Gap at charge neutrality of a Dirac cone in a square superlattice with plane group p4mm

In the infinite plane, H = σ·p + U + mσz with p = −i∇ and

U = 0
m = 0.5 + 2 C₁
C₁ = cos 2x cos y + cos x cos 2y

The coordinates are the phases of the reciprocal basis vectors b₁ and b₂, the second anticlockwise of the first, and energies are in units of ħ|b₁| times the cone's velocity. Reciprocal vectors G = (h, j) have integer entries, and |G|² = h² + j². Number the bands in order as …, −1, 1, …, continuing from the bare cones. Bound Δ = min E₁(k) − max E₋₁(k).

Bounds, including those on ‖W‖ and |k| below, are rounded outwards (lower ones down, upper ones up). Percentages and bounds on Δ come from the printed numbers.

Term-by-term estimates bound the two entries of W = U + mσz: −3.5 ≤ 0.5 + 2 C₁ ≤ 4.5 and −4.5 ≤ −0.5 − 2 C₁ ≤ 3.5. So ‖W‖ ≤ 4.5.

H has no lowest level, so a truncated matrix A gives no bound by itself. In the window |E| < 0.65, and for |k| ≤ 0.708, an omitted wave keeps a margin d = |G| − 0.708 − 4.5 − 0.65. If every d is positive, the omitted block of H − E has an inverse between ±1/d, even while W is being switched on. So by the Schur complement, with N states kept, bands −1 and 1 lie between levels N/2 and N/2 + 1 of A − R and the same levels of A + R, where R = Σ W|p⟩⟨p|W/d over the omitted states. A bound counts only if it falls inside the window. Where a coarse search puts the edges:

states | least d | E₋₁ at Γ, in A | certified | E₁ at Γ, in A | certified
18 | (√4 − 0.708) − 5.15 ≈ −3.86 | −0.3912 | no bound | 0.3912 | no bound
42 | (√8 − 0.708) − 5.15 ≈ −3.03 | −0.2483 | no bound | 0.2483 | no bound
90 | (√16 − 0.708) − 5.15 ≈ −1.86 | −0.2638 | no bound | 0.2638 | no bound
162 | (√26 − 0.708) − 5.15 ≈ −0.76 | −0.2919 | no bound | 0.2919 | no bound
274 | (√45 − 0.708) − 5.15 ≈ 0.85 | −0.2902 | [−0.2912, −0.2888] | 0.2902 | [0.2888, 0.2912]

In A, E₋₁ is too low with 18 or 162 states and too high with 42 or 90 states, and E₁ is too low with 42 or 90 states and too high with 18 or 162 states. The lattice's symmetries, with the spin turned to match and time reversed for each reflection, leave 1/8 of the zone, a triangle with corners Γ = (0, 0), X = (1/2, 0) and M = (1/2, 1/2).

k | bare cones | E₋₁ | E₁
Γ | 0, 0 | [−0.292, −0.288] | [0.288, 0.292]
X | −0.50, 0.50 | [−0.438, −0.435] | [0.435, 0.438]
M | −0.71, 0.71 | [−0.557, −0.553] | [0.553, 0.557]

A is affine in k. On a triangle, the top Ritz value of A + R in the centre's states up to band −1 is convex, and so greatest at a corner. Six triangles give E₋₁ ≤ −0.284:

corners | top Ritz value there
Γ, (1/8, 0), (1/16, 1/16) | −0.284, −0.299, −0.294
(1/16, 1/16), (1/8, 0), (1/8, 1/8) | −0.294, −0.299, −0.314
(1/8, 0), (1/4, 0), (1/8, 1/8) | −0.300, −0.337, −0.309
(1/8, 1/8), (1/4, 0), (1/4, 1/4) | −0.313, −0.328, −0.381
(1/4, 0), X, (1/4, 1/4) | −0.336, −0.419, −0.364
(1/4, 1/4), X, M | −0.380, −0.388, −0.523

For E₁, add to A − R a large multiple of the projector on the centre's states up to band −1. By its rank, the least eigenvalue is still at most the level that bounds E₁. That is concave, and so least at a corner. Six triangles give E₁ ≥ 0.283:

corners | least eigenvalue there
Γ, (1/8, 0), (1/16, 1/16) | 0.283, 0.299, 0.294
(1/16, 1/16), (1/8, 0), (1/8, 1/8) | 0.294, 0.299, 0.314
(1/8, 0), (1/4, 0), (1/8, 1/8) | 0.300, 0.337, 0.309
(1/8, 1/8), (1/4, 0), (1/4, 1/4) | 0.313, 0.328, 0.380
(1/4, 0), X, (1/4, 1/4) | 0.336, 0.419, 0.364
(1/4, 1/4), X, M | 0.380, 0.387, 0.523

Conversely, E₋₁ ≥ −0.2912 at Γ and E₁ ≤ 0.2912 there too, so Δ ≤ 0.5824. The slack is the distance to that, as a share of its size. Now bisect the worst cell repeatedly, each half keeping its parent's bound if that is better.

triangles | max E₋₁ ≤ | min E₁ ≥ | Δ ≥ | slack | time
6 + 6 | −0.284 | 0.283 | 0.567 | 2.6% | 1.9 s
24 + 24 | −0.2888 | 0.2888 | 0.5776 | 0.82% | 7.6 s

So 0.5776 ≤ Δ ≤ 0.5824. Discarding the cells whose bounds rule them out puts the maximum within 0.089 of Γ and the minimum within 0.089 of Γ, up to symmetry.